A local average in the hard-core lattice gas on the bilayer triangular lattice with two types of bond

The infinite bilayer triangular lattice has sites A and B in each cell (x,y). With a bare letter meaning cell 0, the bonds of type 1 are the translates of A–A(1,0), A–A(0,1), A–A(1,−1), B–B(1,0), B–B(0,1) and B–B(1,−1); those of type 2 are the translates of A–B. Each site holds n = 0 or 1 particles. The Boltzmann weight has a factor (1 − nᵢnⱼ) for each bond of type 1, (2/3)^(nᵢnⱼ) for each bond of type 2 and (1/3)^nᵢ for each site. Bound ⟨nᵢ⟩ on site A, averaged over the lattice's symmetries, in any periodic Gibbs state.

Bounds are rounded outwards (lower ones down, upper ones up), and the gaps between them come from the printed numbers.

Averaging over lattice symmetries keeps a state Gibbs. In a Gibbs state any finite set of free sites has Boltzmann probabilities given its boundary (the Dobrushin–Lanford–Ruelle equations), but the boundary's distribution is unknown. So any quantity's average lies between its least and greatest conditional mean, and terms that average to zero by symmetry may be added to it first. The tables give these conditional means, with one boundary state for each distinct row of means, and in each ⟨X⟩ is the wanted average. Boundary states that break an exclusion, or leave the free sites no allowed state, cannot occur and are left out.

Let site 0 = A be free, with the boundary 1 = A(1,0), 2 = A(−1,0), 3 = A(0,1), 4 = A(0,−1), 5 = A(1,−1), 6 = A(−1,1), 7 = B. Take X = n₀, Y = (n₁ + n₂ + n₃ + n₄ + n₅ + n₆)/6 and V = n₇. By symmetry ⟨X⟩ = ⟨Y⟩ and ⟨X⟩ = ⟨V⟩.
boundary | odds 0:1 | X | Y | V | X − (7/12)(X − Y) − (1/36)(X − V) | X − (1/3)(X − Y)
0000000 | 3:1 | 1/4 | 0 | 0 | 7/72 | 1/6
0000001 | 9:2 | 2/11 | 0 | 1 | 0.098 | 0.121
0000010 | 1:0 | 0 | 1/6 | 0 | 7/72 | 0.056
0000011 | 1:0 | 0 | 1/6 | 1 | 0.125 | 0.056
0000110 | 1:0 | 0 | 1/3 | 0 | 0.194 | 0.111
0000111 | 1:0 | 0 | 1/3 | 1 | 0.222 | 0.111
0110100 | 1:0 | 0 | 1/2 | 0 | 0.292 | 1/6
0110101 | 1:0 | 0 | 1/2 | 1 | 0.319 | 1/6
X − (7/12)(X − Y) − (1/36)(X − V) is least at 0000000 and 0000010, so ⟨X⟩ ≥ 7/72. X − (1/3)(X − Y) is greatest at 0000000, 0110100 and 0110101, so ⟨X⟩ ≤ 1/6.

Using every such identity gives a linear program for the boundary states' probabilities. Each row below adds one set of free sites, which replaces any that it contains. Gaps are relative to |⟨nᵢ⟩|, which is 0.113 at the last row's midpoint.
region added | unknowns | ⟨nᵢ⟩ ≥ | ⟨nᵢ⟩ ≤ | gap | time
each single site | 10 | 0.097 | 0.167 | 62% | 0.02 s
A, A(0,1) | 50 | 0.098 | 0.119 | 19% | 0.04 s
A, B | 80 | 0.098 | 0.119 | 19% | 0.1 s
A, A(1,0), A(0,1) | 90 | 0.098 | 0.116 | 16% | 0.1 s
A, A(0,1), A(0,2) | 282 | 0.1092 | 0.1155 | 5.6% | 0.8 s
A(1,−1), A, A(1,0), A(0,1) | 438 | 0.1104 | 0.1151 | 4.2% | 0.7 s

In row 4, the range is [0.000, 0.167] from one region and its own symmetries alone, [0.098, 0.134] with identities between single sites and [0.098, 0.117] with those between pairs. The largest shifts, in total variation, that each neighbour alone can cause in a site's distribution sum to as much as 6×1/4 + 3/44 ≈ 1.57, so Dobrushin's criterion does not apply. With the weight (2/3)^(nᵢnⱼ) changed to w^(nᵢnⱼ), row 4 gives [0.097, 0.115] at w = 1/3, [0.098, 0.116] at w = 1/2, [0.099, 0.117] at w = 4/5 and [0.099, 0.117] at w = 7/8.